The critical coupling of a confined well in three dimensions

(a) A particle in three dimensions is kept in r < 1, with ∂ψ/∂n = −4ψ at r = 1. It has H = p² − λv, with ħ = 1 and v = 1. Enclose the coupling λ₁ above which it has a negative level.
(b) Enclose the coupling λ₁ above which it has a negative level with angular momentum ℓ = 2. The rest is as in (a).
(c) Enclose the coupling λ₁ above which it has a negative level with angular momentum ℓ = 3. The rest is as in (a).

Bounds are rounded outwards (lower ones down, upper ones up), and β is rounded up. Gaps and percentages come from the rounded numbers as printed.

(a) The lowest state f is radial. Here ∇²f = f″ + 2f′/r, with weight r². The wall sets f′(1) = −4f(1). Let G invert f ↦ −∇²f; here Grⁿ = ((n + 6)/4 − rⁿ⁺²)/((n + 2)(n + 3)). Then 1/λ₁ is the top eigenvalue of the positive Birman–Schwinger operator K = Gv. The trace of K is (Gv)(0) = 1/4, so λ₁ ≥ 4.

For f > 0 and g = Kf, −∇²g = vf, so Barta's inequality and the Rayleigh quotient of g give inf f/g ≤ λ₁ ≤ ∫vfg/∫vg². Integrals use ∫rⁿ = 1/(n + 3) with the weight.

With f = 1, vf = 1 and g = (1/12)h, where h = 3 − 2r².
  (3 − 2r²)(f/g − 4) = 8r² ≥ 0
  ∫vfh = 1 − 2/5 = 3/5
  ∫vh² = 3 − 12/5 + 4/7 = 41/35
So λ₁ ≥ 4 and λ₁ ≤ 12·(3/5)/(41/35) = 252/41 < 6.14635.

With f = 3 − 2r², vf = 3 − 2r² and g = (1/20)h, where h = 11 − 10r² + 2r⁴.
  (11 − 10r² + 2r⁴)(f/g − 60/11) = 160r²/11 − 120r⁴/11 = r²(160/11 − 120r²/11) ≥ 0
  ∫vfh = 11 − 52/5 + 26/7 − 4/9 = 1219/315
  ∫vh² = 121/3 − 44 + 144/7 − 40/9 + 4/11 = 8887/693
So λ₁ ≥ 60/11 > 5.45454 and λ₁ ≤ 20·(1219/315)/(8887/693) = 53636/8887 < 6.03534.

With f = 11 − 10r² + 2r⁴, vf = 11 − 10r² + 2r⁴ and g = (1/84)h, where h = 157 − 154r² + 42r⁴ − 4r⁶.
  (157 − 154r² + 42r⁴ − 4r⁶)(f/g − 47/8) = 13/8 + 259r²/4 − 315r⁴/4 + 47r⁶/2 = r²(1 − r²)(221/4 − 47r²/2) + 19r²/2 + 13/8 ≥ 0
  ∫vfh = 1727/3 − 3264/5 + 2316/7 − 772/9 + 124/11 − 8/13 = 8045189/45045
  ∫vh² = 24649/3 − 48356/5 + 5272 − 14192/9 + 2996/11 − 336/13 + 16/15 = 16009177/6435
So λ₁ ≥ 47/8 = 5.875 and λ₁ ≤ 84·(8045189/45045)/(16009177/6435) < 6.03044.

By the trace, K's other eigenvalues are at most 1/4 − 16009177/96542268 ≤ 0.085 = β. This f has ∫vf² = 121/3 − 44 + 144/7 − 40/9 + 4/11 = 8887/693, and Temple's inequality for K gives λ₁ ≥ (∫vfg − β∫vf²)/(∫vg² − β∫vfg) = (8045189/3783780 − 0.085·(8887/693))/(16009177/45405360 − 0.085·(8045189/3783780)) > 6.02951.

So 6.02951 ≤ λ₁ ≤ 6.03044, a gap of 0.015% of λ₁ itself. Numerically (uncertified) λ₁ ≈ 6.030187. On the same scale the lower bounds 4.00000, 4.00000, 5.45454, 5.87500 and 6.02951 miss it by 34%, 34%, 9.5%, 2.6% and 0.011%, and the upper bounds 6.14635, 6.03534 and 6.03044 by 1.9%, 0.085% and 0.0042%.

(b) Writing ψ = r²Yf(r), with Y a spherical harmonic, makes f a radial function in 7 dimensions, with ∇²f = f″ + 6f′/r and weight r⁶. The wall sets f′(1) = −6f(1). Let G invert f ↦ −∇²f; here Grⁿ = ((n + 8)/6 − rⁿ⁺²)/((n + 2)(n + 7)). The trace of K is (Gv)(0) = 2/21, so λ₁ ≥ 21/2 = 10.5.

Integrals use ∫rⁿ = 1/(n + 7) with the weight.

With f = 1, vf = 1 and g = (1/42)h, where h = 4 − 3r².
  (4 − 3r²)(f/g − 21/2) = 63r²/2 ≥ 0
  ∫vfh = 4/7 − 1/3 = 5/21
  ∫vh² = 16/7 − 8/3 + 9/11 = 101/231
So λ₁ ≥ 21/2 = 10.5 and λ₁ ≤ 42·(5/21)/(101/231) = 2310/101 < 22.88.

With f = 4 − 3r², vf = 4 − 3r² and g = (1/252)h, where h = 61 − 72r² + 21r⁴.
  (61 − 72r² + 21r⁴)(f/g − 33/2) = 3/2 + 432r² − 693r⁴/2 = r²(432 − 693r²/2) + 3/2 ≥ 0
  ∫vfh = 244/7 − 157/3 + 300/11 − 63/13 = 14866/3003
  ∫vh² = 3721/7 − 976 + 7746/11 − 3024/13 + 147/5 = 282972/5005
So λ₁ ≥ 33/2 = 16.5 and λ₁ ≤ 252·(14866/3003)/(282972/5005) < 22.07.

So 16.50 ≤ λ₁ ≤ 22.07, a gap of 25% of λ₁ itself. Numerically (uncertified) λ₁ ≈ 21.966. On the same scale the lower bounds 10.50, 10.50 and 16.50 miss it by 52%, 52% and 25%, and the upper bounds 22.88 and 22.07 by 4.2% and 0.47%.

(c) Writing ψ = r³Yf(r), with Y a spherical harmonic, makes f a radial function in 9 dimensions, with ∇²f = f″ + 8f′/r and weight r⁸. The wall sets f′(1) = −7f(1). Let G invert f ↦ −∇²f; here Grⁿ = ((n + 9)/7 − rⁿ⁺²)/((n + 2)(n + 9)). The trace of K is (Gv)(0) = 1/14, so λ₁ ≥ 14.

Integrals use ∫rⁿ = 1/(n + 9) with the weight.

With f = 1, vf = 1 and g = (1/126)h, where h = 9 − 7r².
  (9 − 7r²)(f/g − 14) = 98r² ≥ 0
  ∫vfh = 1 − 7/11 = 4/11
  ∫vh² = 9 − 126/11 + 49/13 = 188/143
So λ₁ ≥ 14 and λ₁ ≤ 126·(4/11)/(188/143) = 1638/47 < 34.86.

With f = 9 − 7r², vf = 9 − 7r² and g = (1/308)h, where h = 121 − 154r² + 49r⁴.
  (11 − 7r²)²(f/g − 183/8) = 33/8 + 5467r²/4 − 8967r⁴/8 = r²(5467/4 − 8967r²/8) + 33/8 ≥ 0
  ∫vfh = 121 − 203 + 1519/13 − 343/15 = 2336/195
  ∫vh² = 14641/9 − 3388 + 35574/13 − 15092/15 + 2401/17 = 1097344/9945
So λ₁ ≥ 183/8 > 22.87 and λ₁ ≤ 308·(2336/195)/(1097344/9945) = 286671/8573 < 33.44.

So 22.87 ≤ λ₁ ≤ 33.44, a gap of 32% of λ₁ itself. Numerically (uncertified) λ₁ ≈ 33.217. On the same scale the lower bounds 14.00, 14.00 and 22.87 miss it by 58%, 58% and 31%, and the upper bounds 34.86 and 33.44 by 4.9% and 0.67%.